Inner projections for two electrons on a sphere

Two electrons on the surface of a sphere in ℝ³ have H = −½(∇₁² + ∇₂²) + V, with V = 5/r along the chord r, for unit radius. For a radius of 5 bohr the energy is E/25 hartree. E is the third level of symmetry ³D°, whose states are functions of r times (x₁y₂ − x₂y₁)(z₁ + z₂) + (x₁z₂ − x₂z₁)(y₁ + y₂).

Bounds are rounded outwards (lower ones down, upper ones up). Gaps come from the printed numbers.

Write the state as f(r) times the free state with orbital momenta 1 and 2. On f, H = 4 + K + V, and means ⟨…⟩ have the weight r³(4 − r²)² on [0, 2]. Here Krᵏ = ¼k(k + 8) rᵏ − k(k + 2) rᵏ⁻², so Kr = −3/r + (9/4)r, Kr² = −8 + 5r², Kr³ = −15r + (33/4)r³ and Kr⁴ = −24r² + 12r⁴. Its levels are 0, 5, 12, 21, 32, … ⟨Krᵏ⟩ = 0 and ⟨r⟩ = 128/105 give ⟨r⁻¹⟩ = 32/35, ⟨r²⟩ = 8/5, ⟨r³⟩ = 512/231, ⟨r⁴⟩ = 16/5, ⟨r⁵⟩ = 2048/429, ⟨r⁶⟩ = 256/35, ⟨r⁷⟩ = 8192/715, ⟨r⁸⟩ = 128/7 and ⟨r⁹⟩ = 32768/1105.

Schwarz's inequality gives V ≥ |g⟩⟨g|/⟨g²/V⟩ for any g. Choosing g = (K − ε)f makes this weaker repulsion solvable: it lifts as many of K's levels above ε as the quadratic form G = ⟨fg⟩ + ⟨g²/V⟩ has negative directions. Try f = 1 − (3/2)r² + (7/16)r⁴, with Kf = 12 − 18r² + (21/4)r⁴ and 1/V = r/5:
⟨f²⟩ = ⟨1 − 3r² + (25/8)r⁴ − (21/16)r⁶ + (49/256)r⁸⟩ = 1 − 24/5 + 10 − 48/5 + 7/2 = 1/10
⟨rf²⟩ = ⟨r − 3r³ + (25/8)r⁵ − (21/16)r⁷ + (49/256)r⁹⟩ = 128/105 − 512/77 + 6400/429 − 10752/715 + 6272/1105 = 1536/12155.
So G = (1536/60775)(ε − 12)² − (1/10)(ε − 12), negative from 12.000 to 15.957. Hence E − 4 ≥ 15.956.

At ε = 17.288, one of three levels must be lifted:
f = 1 − 0.07731r + 2.787r² − 6.088r³ + 2.554r⁴
g ≈ 0.23193/r − 39.584 + 92.4826r − 95.5427r² + 55.0233r³ − 13.5056r⁴ (used unrounded)
⟨fg⟩ ≈ −1.686595
⟨g²/V⟩ ≈ 1.686568.
G ≈ −0.000027 < 0, so E − 4 ≥ 17.288. Bazley's projection on 3, 4, 8, 16 and 32 of K's eigenfunctions gives 16.813, 17.162, 17.293, 17.3092 and 17.31139.

Building f from the first n of 1, r, r², …, with Rayleigh–Ritz in the same, encloses E − 4. Gaps are relative to V's shift of this level, about 5.31.
n | lower | upper | gap | time
6 | 17.311715 | 17.311729 | 0.00026% | 20 ms
8 | 17.31172701054 | 17.31172701077 | 4.3×10⁻⁹% | 30 ms
So 21.31172701054 ≤ E ≤ 21.31172701077.